Which operators carry a lower bound: 6 electrons in 5 orbitals of the molecule C=C(N)NN

The molecule C₂H₇N₃ (SMILES C=C(N)NN, with its heavy atoms numbered from the left). Bond lengths in Å: C2–N3 1.40; N3–H9 1.01. We keep 6 electrons in 5 delocalized RHF/6-31G orbitals, named by their main parts, and freeze the other 34. Filled in the mean field: 1 = σ(C2–N3) + σ(N3–H9), 2 = σ(C2–N3) − σ(N3–H9), 3 = sp(N3). Empty: 4 = σ*(N3–H9) − σ*(C2–N3), 5 = σ*(N3–H9) + σ*(C2–N3).

Let a_p and b_p remove an up and a down electron from orbital p, and E_pq = a_p†a_q + b_p†b_q. Then H = Σ h_pq E_pq + ½ Σ (pq|rs) (E_pq E_rs − δ_qr E_ps) is defined by these rounded integrals, with h_pq = h_qp and (pq|rs) = (qp|rs) = (rs|pq). Any others are set to zero. That can drop small repulsion integrals. With that and the rounding, this H is only a model of the active space. Energies are in millihartree.
h11 = −3841, h22 = −3369, h33 = −3164, h44 = −2425, h55 = −2451, h12 = 11, h13 = −23, h14 = −444, h15 = 274, h23 = 3, h24 = 281, h25 = 379, h34 = 69, h35 = −25, h45 = −13
(11|11) = 691, (11|22) = 592, (11|33) = 561, (11|44) = 568, (11|55) = 604, (22|22) = 598, (22|33) = 523, (22|44) = 561, (22|55) = 554, (33|33) = 640, (33|44) = 485, (33|55) = 525, (44|44) = 628, (44|55) = 477, (55|55) = 654
(12|12) = 139, (13|13) = 76, (14|14) = 95, (15|15) = 79, (23|23) = 28, (24|24) = 96, (25|25) = 109, (34|34) = 29, (35|35) = 30, (45|45) = 57
(11|12) = 19, (11|13) = −13, (11|14) = 110, (11|15) = −60, (11|24) = −59, (11|25) = −48, (11|34) = −14, (11|35) = −3, (11|45) = −29, (22|12) = −29, (22|13) = −7, (22|14) = 56, (22|15) = −39, (22|24) = −34, (22|25) = −63, (22|34) = −4, (22|35) = 10, (22|45) = 24, (33|12) = −2, (33|13) = 47, (33|14) = 100, (33|15) = −64, (33|23) = −5, (33|24) = −74, (33|25) = −107, (33|34) = −17, (33|35) = 5, (33|45) = 10, (44|12) = −94, (44|13) = −23, (44|14) = 59, (44|15) = −65, (44|23) = 13, (44|24) = 24, (44|25) = −44, (44|34) = 3, (44|35) = 25, (44|45) = 50, (55|12) = 86, (55|13) = −8, (55|14) = 64, (55|15) = −12, (55|23) = −9, (55|24) = −88, (55|25) = −39, (55|34) = −18, (55|35) = −19, (55|45) = −47
(12|14) = −9, (12|15) = 18, (12|23) = −4, (12|24) = −44, (12|25) = 21, (12|34) = −16, (12|35) = −34, (12|45) = −66, (13|14) = 4, (13|15) = −7, (13|23) = −4, (13|24) = −13, (13|25) = −28, (13|34) = 21, (13|35) = −13, (13|45) = 11, (14|15) = −37, (14|23) = −7, (14|24) = −59, (14|25) = −58, (14|34) = −18, (14|35) = 10, (14|45) = −14, (15|23) = −16, (15|24) = −16, (15|25) = 61, (15|34) = 11, (15|35) = −7, (15|45) = −20, (23|24) = 12, (23|34) = −10, (23|35) = −12, (23|45) = 7, (24|25) = 35, (24|34) = 19, (24|35) = 9, (24|45) = 31, (25|34) = 15, (25|35) = −15, (25|45) = −33, (34|45) = 10, (35|45) = 15

E₀ is the lowest energy of this finite-basis H for 6 electrons with total spin 0. ⟨H⟩ is linear in the moments γ_pq = ⟨E_pq⟩ and Γ(pq|rs) = ⟨E_pq E_rs⟩ − δ_qr γ_ps, the spin-free one- and two-electron reduced density matrices (RDMs). As H is real, we can take the state to be real, with γ_pq = γ_qp and Γ(pq|rs) = Γ(rs|pq) = Γ(qp|sr). Minimizing ⟨H⟩ over all values of the moments that meet a chosen set of necessary conditions is a semidefinite program, and gives a lower bound (the variational 2-RDM method, or bootstrap).

Our operators are the excitations E_pq, the triplet excitations M_pq = √6 b_p†a_q, the singlet pairs S_pq = b_q a_p + b_p a_q, the triplet pairs T_pq = √6 a_q a_p, the hole pairs S† and T†, and c_p = √2 a_p and c†. The square roots only clear fractions. Averaging a state over all directions of its spin leaves γ and Γ unchanged, so we always do so, for trial states too. Then γ and Γ determine the averages of our operators' products. Normal ordering gives
⟨M_pq†M_rs⟩ = 3δ_pr γ_qs − Γ(qp|rs) − 2Γ(qs|rp)
⟨S_pq†S_rs⟩ = Γ(pr|qs) + Γ(ps|qr)
⟨T_pq†T_rs⟩ = Γ(pr|qs) − Γ(ps|qr)
For holes, add 2δ_pq w_rs + 2δ_rs w_pq − δ_ps w_rq − δ_rq w_ps to each Γ(pq|rs), where w = δ − γ.

The N-representability conditions that we impose are:
- Sum rules, two for the number of electrons and one for the total spin: R = Σ γ_pp − 6, R_pq = Σ_r Γ(pq|rr) − 5γ_pq and V_pq = Σ_r Γ(pr|rq) + γ_pq are zero.
- Box bounds: 0 ≤ γ_pp ≤ 2, 0 ≤ Γ(pp|qq) ≤ 4, and any other γ is within ±1 and Γ within ±2.
- ⟨A†A⟩ ≥ 0 for each single operator A above.
- The square O†O has ⟨O†O⟩ ≥ 0 for every real combination O of the operators in a chosen basis, so that their moment matrix ⟨A†B⟩ is positive semidefinite. It has a block for each type of operator, and the constant 1 counts as type E. Complete blocks give the P (S, T), Q (S†, T†) and G (E, M) conditions.

This H is small enough to diagonalize, so we do that first. To make a trial state, we take the main kets of the exact lowest state, and optimize and round their amplitudes. This trial state, which we don't normalize, gives an upper bound. In its kets, pq creates the singlet pair a_p†b_q† + a_q†b_p†, and pp creates a_p†b_p†.
ψ = 500|11 22 33⟩ − 27|11 33 44⟩ − 27|11 33 55⟩ − 19|22 33 44⟩ − 15|12 33 44⟩ − 15|22 33 55⟩ + 14|12 33 55⟩ − 9|11 33 45⟩ − 8|11 22 44⟩ − 8|11 22 55⟩ + 7|22 33 45⟩ + 6|11 23 44⟩ − 6|12 33 45⟩ + 6|14 25 33⟩ − 5|13 22 44⟩ + 4|11 23 45⟩ − 4|11 23 55⟩ + 4|33 44 55⟩ + 3|13 22 45⟩ − 2|13 22 55⟩
Its energy is U ≈ −12634.622, and its correlation energy, counted from its first ket, is 34. The orbitals hold 1.99, 1.98, 2.00, 0.02 and 0.01 electrons. By the gap we mean U minus the lower bound, and by a gain or loss a rise or fall of the lower bound. We also use E₀ to judge our progress and decide when to stop.

We start with all 111 operators in the basis. The bound is then −12635.928, and the gap is 1.306. Adding the T1 and T2 conditions as well, ⟨O†O + OO†⟩ ≥ 0 for every cubic O, would leave 0.162. The question is which of our operators the bound needs, if we let the gap grow to a limit of about 8.5. Choices are made before rounding, and ties or very near ties are broken arbitrarily. Gains, losses and computed bounds follow from the rounded gaps, so a very small gain or loss shows as zero. Moments, matrix entries, weights and other diagnostics are each rounded from unrounded values, so they can disagree in the last digits, or show as zero when small. Numbers are computed in floating point unless they are called proved. Proved bounds are rounded outwards, and the windows between them come from the printed numbers, as do percentages. By the minimizer we mean the optimal moments, taken near their analytic centre if they aren't unique.

Leaving aside the smallest blocks:
block | operators | gap without it | gap with no other block
E | 26 | 37.3 | 45.9
M | 25 | 3.75 | 68.1
S | 15 | 2.080 | 2221
S† | 15 | 3.64 | 1900
T | 10 | 1.306 | 12146
T† | 10 | 1.790 | 12070

The dual solution is a certificate: it writes ⟨H⟩ as the bound plus nonnegative terms, such as weighted squares. A term's slack is its value in ψ, so the slacks add up to the gap and show where the bound, or ψ, falls short. In a tight certificate, an operator's square can therefore have a large weight only if the operator nearly annihilates ψ. A certificate's split into squares isn't unique, so squares that we quote in different places can come from different splits.

These are some of the certificate's main squares:
weight | operator | slack
309 | E25 + 0.62 E15 − 0.42 E14 − 0.26 + … | 0.10
299 | E24 − 0.47 E15 − 0.47 E14 + 0.15 E44 + … | 0.09
125 | T14† − 0.69 T25† − 0.67 T24† − 0.37 T15† + … | 0.07
47 | M24 − 0.6 M14 + 0.34 M34 − 0.29 M15 + … | 0.04
44 | M25 + 0.92 M15 − 0.76 M14 − 0.31 M35 + … | 0.05
Since E25 takes an electron from the nearly empty orbital 5, it nearly annihilates ψ, and its square averages to only 0.011 there.
Since E24 takes an electron from the nearly empty orbital 4, it nearly annihilates ψ, and its square averages to only 0.0087 there.

Losses from leaving out sum rules instead: the R_pp → 0.000; the other R_pq → 0.000; the spin rules → 0.071; all but R → 0.135.

We first remove the whole of blocks T, c and c†, which leaves a gap of 1.306. We then try removing each operator in turn, and drop E31, E33, M33, S15, S24, S34, S35, S34†, T12†, T13† and T23†, which add little. That leaves a gap of 1.345. From here we remove one operator at a time. Removing an operator is like adding an infinite ε to its diagonal entry in the moment matrix. As ε grows, the bound falls at the rate Z, the operator's diagonal entry in the certificate's Gram matrix. But Z shrinks as other operators take over, at first over the range r = −Z/(dZ/dε). So Zr is a rough guide to the loss. It is usually too low, and far too low if the others can't take over fully. One extra solve gives Z and r for every operator, from the interior-point solver's Hessian on the central path at a barrier weight of gap/200. The first time, we try every removal by solving again. After that we try the four with the least Zr, five at random, and those that lost least when last tried. We take the one that loses least, and the tables show it with a random sample of the others that we tried.

Next we remove these, with the gap after each: T45† → 1.351; S25 → 1.360; S23† → 1.369; S14 → 1.381; S35† → 1.390; M12 → 1.405; S45 → 1.413; S12 → 1.416; S23 → 1.417; S12† → 1.425.

With 70 operators left, the gap is 1.425. We try 11 removals, and show 6.
operator | Z | r | Zr | loss
M21 | 0.70 | 0.025 | 0.018 | 0.026
M23 | 1.3 | 0.021 | 0.027 | 0.039
M54 | 1.6 | 0.021 | 0.034 | 0.043
S13 | 0.017 | 1.3 | 0.022 | 0.031
S15† | 11 | 0.0028 | 0.031 | 0.077
S44† | 0.38 | 2.7 | 1.0 | 1.68
We remove M21.

Next we remove these, with the gap after each: M45 → 1.475; M54 → 1.493.

With 67 operators left, the gap is 1.493. We try 10 removals, and show 7.
operator | Z | r | Zr | loss
E12 | 177 | 0.010 | 1.8 | 1.473
E45 | 81 | 0.017 | 1.4 | 6.41
M23 | 1.0 | 0.020 | 0.020 | 0.021
M35 | 8.4 | 0.0027 | 0.023 | 0.175
M42 | 0.50 | 3.1 | 1.6 | 3.06
S24† | 7.9 | 0.0043 | 0.034 | 0.079
S45† | 0.026 | 0.94 | 0.024 | 0.047
We remove M23. That makes E22 matter more: its loss rises from 0.134 to 0.209.

Next we remove S13, which leaves a gap of 1.548.

With 65 operators left, the gap is 1.548. We try 12 removals, and show 7.
operator | Z | r | Zr | loss
E32 | 64 | 0.0022 | 0.14 | 0.172
E54 | 20 | 0.0077 | 0.15 | 7.64
E55 | 45 | 0.013 | 0.59 | 1.086
M35 | 8.2 | 0.0027 | 0.022 | 0.217
S15† | 10 | 0.0028 | 0.028 | 0.067
S24† | 8.5 | 0.0045 | 0.038 | 0.114
S45† | 0.026 | 0.93 | 0.024 | 0.041
We remove S45†.
The new minimizer has Γ(12|32) = −0.0017 (−0.0011 in ψ; coefficient −8 in ⟨H⟩, counting every term with this moment). For A = S13†, B = S22†, C = S11† and D = S45†,
⟨A†A⟩ = 2 − γ11 − γ33 + Γ(11|33) + Γ(13|31) = 0.00075
⟨A†B⟩ = 2Γ(12|32) = −0.00346, ⟨B†B⟩ = 4 − 4γ22 + 2Γ(22|22) = 0.0278
⟨A†C⟩ = −2γ13 + 2Γ(11|13) = −0.00287, ⟨B†C⟩ = 2Γ(12|12) = 0.0147, ⟨C†C⟩ = 4 − 4γ11 + 2Γ(11|11) = 0.0146
⟨A†D⟩ = Γ(14|35) + Γ(15|34) = −0.0260, ⟨B†D⟩ = 2Γ(24|25) = −0.080, ⟨C†D⟩ = 2Γ(14|15) = 0.059, ⟨D†D⟩ = 2 − γ44 − γ55 + Γ(44|55) + Γ(45|54) = 1.97
So O = A + 0.5B − 0.4C + 0.05D has ⟨O†O⟩ = −0.0010, against 0.00071 in ψ.

Next we remove M11, which leaves a gap of 1.648.

With 63 operators left, the gap is 1.648. We try 11 removals, and show 5.
operator | Z | r | Zr | loss
E24 | 286 | 0.040 | 11 | 7.64
E45 | 79 | 0.015 | 1.2 | 6.85
M34 | 14 | 0.0043 | 0.060 | 0.350
M35 | 11 | 0.0035 | 0.039 | 0.205
S15† | 10 | 0.0029 | 0.029 | 0.059
We remove S15†.
The new minimizer has Γ(15|42) = 0.0034 (0.0019 in ψ; coefficient −32 in ⟨H⟩) and γ44 = 0.0187 (0.0168 in ψ). For A = S14†, B = S25†, C = S15† and D = S24†,
⟨A†A⟩ = 2 − γ11 − γ44 + Γ(11|44) + Γ(14|41) = 0.0061
⟨A†B⟩ = Γ(12|45) + Γ(15|42) = 0.0052, ⟨B†B⟩ = 2 − γ22 − γ55 + Γ(22|55) + Γ(25|52) = 0.0106
⟨A†C⟩ = −γ45 + Γ(11|45) + Γ(14|51) = 0.0007, ⟨B†C⟩ = −γ12 + Γ(12|55) + Γ(15|52) = −0.0050, ⟨C†C⟩ = 2 − γ11 − γ55 + Γ(11|55) + Γ(15|51) = 0.0061
⟨A†D⟩ = −γ12 + Γ(12|44) + Γ(14|42) = 0.0035, ⟨B†D⟩ = −γ45 + Γ(22|45) + Γ(24|52) = −0.0033, ⟨C†D⟩ = Γ(12|54) + Γ(14|52) = 0.0010, ⟨D†D⟩ = 2 − γ22 − γ44 + Γ(22|44) + Γ(24|42) = 0.0087
So O = A − 0.9B − 0.6C − 0.6D has ⟨O†O⟩ = −0.0026, against 0.0033 in ψ.

With 62 operators left, the gap is 1.707. We try 14 removals, and show 8.
operator | Z | r | Zr | loss
E45 | 80 | 0.015 | 1.2 | 7.46
M22 | 10 | 0.0095 | 0.10 | 0.202
M32 | 4.2 | 0.0095 | 0.040 | 0.123
M35 | 12 | 0.0039 | 0.047 | 0.207
M55 | 11 | 0.0040 | 0.044 | 0.116
S33 | 0.053 | 2.2 | 0.12 | 0.179
S44 | 15 | 0.019 | 0.29 | 0.641
S24† | 13 | 0.0041 | 0.053 | 0.139
We remove M55.

With 61 operators left, the gap is 1.823. We try 12 removals, and show 6.
operator | Z | r | Zr | loss
E25 | 297 | 0.047 | 14 | 29.4
E42 | 2.2 | 1.4 | 3.1 | 4.24
E43 | 0.37 | 1.9 | 0.70 | 1.43
M22 | 4.7 | 0.011 | 0.052 | 0.104
M32 | 7.1 | 0.010 | 0.071 | 0.242
S24† | 15 | 0.0043 | 0.065 | 0.165
We remove M22.
The new minimizer has Γ(13|13) = 0.0044 (0.0021 in ψ; coefficient 76 in ⟨H⟩) and Γ(12|23) = −0.0060 (−0.0052 in ψ; coefficient −8 in ⟨H⟩). For A = M31, B = M13 and C = M22,
⟨A†A⟩ = 3γ11 − 2Γ(11|33) − Γ(13|31) = 0.0072
⟨A†B⟩ = −3Γ(13|13) = −0.0133, ⟨B†B⟩ = 3γ33 − 2Γ(11|33) − Γ(13|31) = 0.034
⟨A†C⟩ = −2Γ(12|23) − Γ(13|22) = 0.0060, ⟨B†C⟩ = −2Γ(12|23) − Γ(13|22) = 0.0060, ⟨C†C⟩ = 3γ22 − 3Γ(22|22) = 0.016
So O = A + 0.5B − 0.5C has ⟨O†O⟩ = −0.0026, against 0.0030 in ψ.

Next we remove M13, which leaves a gap of 1.978.

With 59 operators left, the gap is 1.978. We try 14 removals, and show 6.
operator | Z | r | Zr | loss
1 | 221 | 0.00051 | 0.11 | 0.249
E41 | 2.6 | 1.7 | 4.4 | 8.20
M35 | 17 | 0.0046 | 0.078 | 0.239
M44 | 2.6 | 0.020 | 0.052 | 0.109
S24† | 15 | 0.0049 | 0.074 | 0.186
T15† | 134 | 0.036 | 4.8 | 2.87
We remove M44.

With 58 operators left, the gap is 2.087. We try 10 removals, and show 8.
operator | Z | r | Zr | loss
1 | 211 | 0.00053 | 0.11 | 0.240
E32 | 75 | 0.0038 | 0.29 | 16.40
M31 | 4.2 | 0.0083 | 0.035 | 1.24
M32 | 9.2 | 0.014 | 0.13 | 0.533
M35 | 17 | 0.0052 | 0.088 | 0.244
M53 | 0.046 | 3.6 | 0.17 | 0.303
S24† | 14 | 0.0052 | 0.073 | 0.204
S44† | 0.37 | 2.4 | 0.89 | 1.38
We remove S24†.
The new minimizer has Γ(15|42) = 0.0043 (0.0019 in ψ; coefficient −32 in ⟨H⟩) and γ44 = 0.0196 (0.0168 in ψ). For A = S14†, B = S25† and C = S24†,
⟨A†A⟩ = 2 − γ11 − γ44 + Γ(11|44) + Γ(14|41) = 0.0036
⟨A†B⟩ = Γ(12|45) + Γ(15|42) = 0.0053, ⟨B†B⟩ = 2 − γ22 − γ55 + Γ(22|55) + Γ(25|52) = 0.0082
⟨A†C⟩ = −γ12 + Γ(12|44) + Γ(14|42) = 0.0029, ⟨B†C⟩ = −γ45 + Γ(22|45) + Γ(24|52) = −0.0052, ⟨C†C⟩ = 2 − γ22 − γ44 + Γ(22|44) + Γ(24|42) = 0.010
So O = A − 0.8B − 0.6C has ⟨O†O⟩ = −0.0045, against 0.0039 in ψ.

Next we remove S25†, which leaves a gap of 2.472.

With 56 operators left, the gap is 2.472. We try 10 removals, and show 5.
operator | Z | r | Zr | loss
1 | 196 | 0.00059 | 0.12 | 0.212
E23 | 18 | 0.016 | 0.29 | 5.02
E34 | 78 | 0.0043 | 0.34 | 12.83
S33 | 0.066 | 2.3 | 0.15 | 0.233
S14† | 7.7 | 0.0043 | 0.033 | 0.087
We remove S14†.
The new minimizer has Γ(13|43) = −0.0029 (0.0000 in ψ; coefficient 42 in ⟨H⟩) and γ14 = −0.005 (0.000 in ψ; coefficient −888 in ⟨H⟩). For A = S14†, B = S33† and C = S11†,
⟨A†A⟩ = 2 − γ11 − γ44 + Γ(11|44) + Γ(14|41) = 0.002
⟨A†B⟩ = 2Γ(13|43) = −0.0057, ⟨B†B⟩ = 4 − 4γ33 + 2Γ(33|33) = 0.006
⟨A†C⟩ = −2γ14 + 2Γ(11|14) = −0.001, ⟨B†C⟩ = 2Γ(13|13) = 0.012, ⟨C†C⟩ = 4 − 4γ11 + 2Γ(11|11) = 0.024
So O = A + B − 0.4C has ⟨O†O⟩ = −0.0084, against 0.0067 in ψ.

Next we remove these, with the gap after each: S33 → 2.773; M35 → 3.06; M53 → 3.36; M34 → 3.73; S44 → 4.16; S11 → 4.16; S22 → 4.16; S55 → 4.16; T34† → 4.55.

With 46 operators left, the gap is 4.55. We try 9 removals, and show 6.
operator | Z | r | Zr | loss
E25 | 318 | 0.094 | 30 | 152.3
E52 | 3.8 | 2.0 | 7.6 | 13.75
M31 | 2.7 | 0.010 | 0.027 | 1.41
M32 | 6.6 | 0.024 | 0.16 | 0.43
M43 | 0.13 | 4.8 | 0.62 | 1.01
T35† | 18 | 0.0048 | 0.086 | 0.11
We remove T35†.
The new minimizer has γ55 = 0.0173 (0.0147 in ψ) and Γ(25|53) = −0.005 (−0.001 in ψ; coefficient −30 in ⟨H⟩). For A = T35†, B = T25† and C = T15†,
⟨A†A⟩ = 6 − 3γ33 − 3γ55 + Γ(33|55) − Γ(35|53) = 0
⟨A†B⟩ = −3γ23 + Γ(23|55) − Γ(25|53) = 0.0091, ⟨B†B⟩ = 6 − 3γ22 − 3γ55 + Γ(22|55) − Γ(25|52) = 0.026
⟨A†C⟩ = −3γ13 + Γ(13|55) − Γ(15|53) = 0.000, ⟨B†C⟩ = −3γ12 + Γ(12|55) − Γ(15|52) = −0.019, ⟨C†C⟩ = 6 − 3γ11 − 3γ55 + Γ(11|55) − Γ(15|51) = 0.018
So O = A − 0.6B − 0.5C has ⟨O†O⟩ = −0.0085, against 0.0053 in ψ.

Next we remove M32, which leaves a gap of 5.08.

With 44 operators left, the gap is 5.08. We try 13 removals, and show 8.
operator | Z | r | Zr | loss
M25 | 60 | 0.11 | 6.6 | 15.40
M31 | 28 | 0.049 | 1.4 | 8.88
M43 | 0.14 | 4.9 | 0.69 | 1.17
S11† | 29 | 0.019 | 0.55 | 154.1
S13† | 81 | 0.0016 | 0.13 | 0.70
S22† | 25 | 0.031 | 0.78 | 2.55
T14† | 115 | 0.034 | 3.9 | 2.60
T25† | 41 | 0.062 | 2.5 | 2.43
We remove S13†. That makes the constant matter more: its loss rises from 70.9 to 105.0.
The new minimizer has Γ(13|33) = −0.004 (0.003 in ψ; coefficient 94 in ⟨H⟩). For A = S13† and B = S33†,
⟨A†A⟩ = 2 − γ11 − γ33 + Γ(11|33) + Γ(13|31) = 0
⟨A†B⟩ = −2γ13 + 2Γ(13|33) = −0.016, ⟨B†B⟩ = 4 − 4γ33 + 2Γ(33|33) = 0.011
So O = A + 0.7B has ⟨O†O⟩ = −0.017, against 0.0005 in ψ.

Next we remove M43, which leaves a gap of 6.92.

Every removal that we try now would take the gap past our limit, so we stop. A check of all the removals shows that the cheapest, of T24†, would raise it to 8.68. We end with these 42 operators, for which the bound is −12641.54 and the gap is 6.92:
Block E: all but E31 and E33
Block M: M14, M15, M24, M25, M31, M41, M42, M51, M52
Block S†: S11†, S22†, S33†, S44†, S55†
Block T†: T14†, T15†, T24†, T25†

Losses don't add. Two operators that can stand in for each other lose more together than the sum, and two that need each other lose less. We try a random 40 of the 622 pairs that share an orbital or a block. These are the three that lose most relative to the sum, the two that lose least, and three more at random:
A | B | without A | without B | without both
1 | E14 | 104.3 | 99.5 | 481
1 | E15 | 104.3 | 93.0 | 435
1 | E25 | 104.3 | 176.3 | 466
E32 | E45 | 24.3 | 163.6 | 221.0
E51 | M52 | 5.17 | 4.23 | 11.31
M15 | M41 | 5.99 | 3.81 | 8.27
S55† | T25† | 3.98 | 1.93 | 5.07
T15† | T24† | 2.17 | 1.76 | 2.90

The sum-of-squares certificate for the conditions that we chose, rounded to rational numbers and verified in exact arithmetic, proves E₀ ≥ −12641.55. These are some of its main squares:
weight | operator | slack
334 | E25 + 0.5 E15 − 0.37 E14 − 0.74 + … | 0.6
303 | E24 − 0.43 E14 − 0.39 E15 + 0.33 E44 + … | 0.6
175 | E14 − 0.5 E15 − 0.14 E21 − 0.21 + … | 0.3
159 | E12 + 0.48 E55 − 0.4 E45 − 0.38 E44 + … | 0.6
67 | M15 + 0.62 M25 − 0.38 M14 − 0.26 M24 + … | 0.2
54 | M14 − 0.81 M24 − 0.38 M25 + 0.08 M42 + … | 0.2
To see why M24 and M42 go together, note that M24|11 33 44⟩ = −M42|11 22 33⟩. These kets have amplitudes −27 and 500 in ψ, so they cancel in M24 − 0.054 M42. Its square averages to 0.012 in ψ, against 0.029 for M24 alone.

With the trial state, we have proved −12641.55 ≤ E₀ ≤ −12634.62, a window of 6.93, or 20% of ψ's correlation energy. Our earlier diagonalization gave E₀ ≈ −12634.78, so the lower bound is off by 6.77 and the upper by 0.16.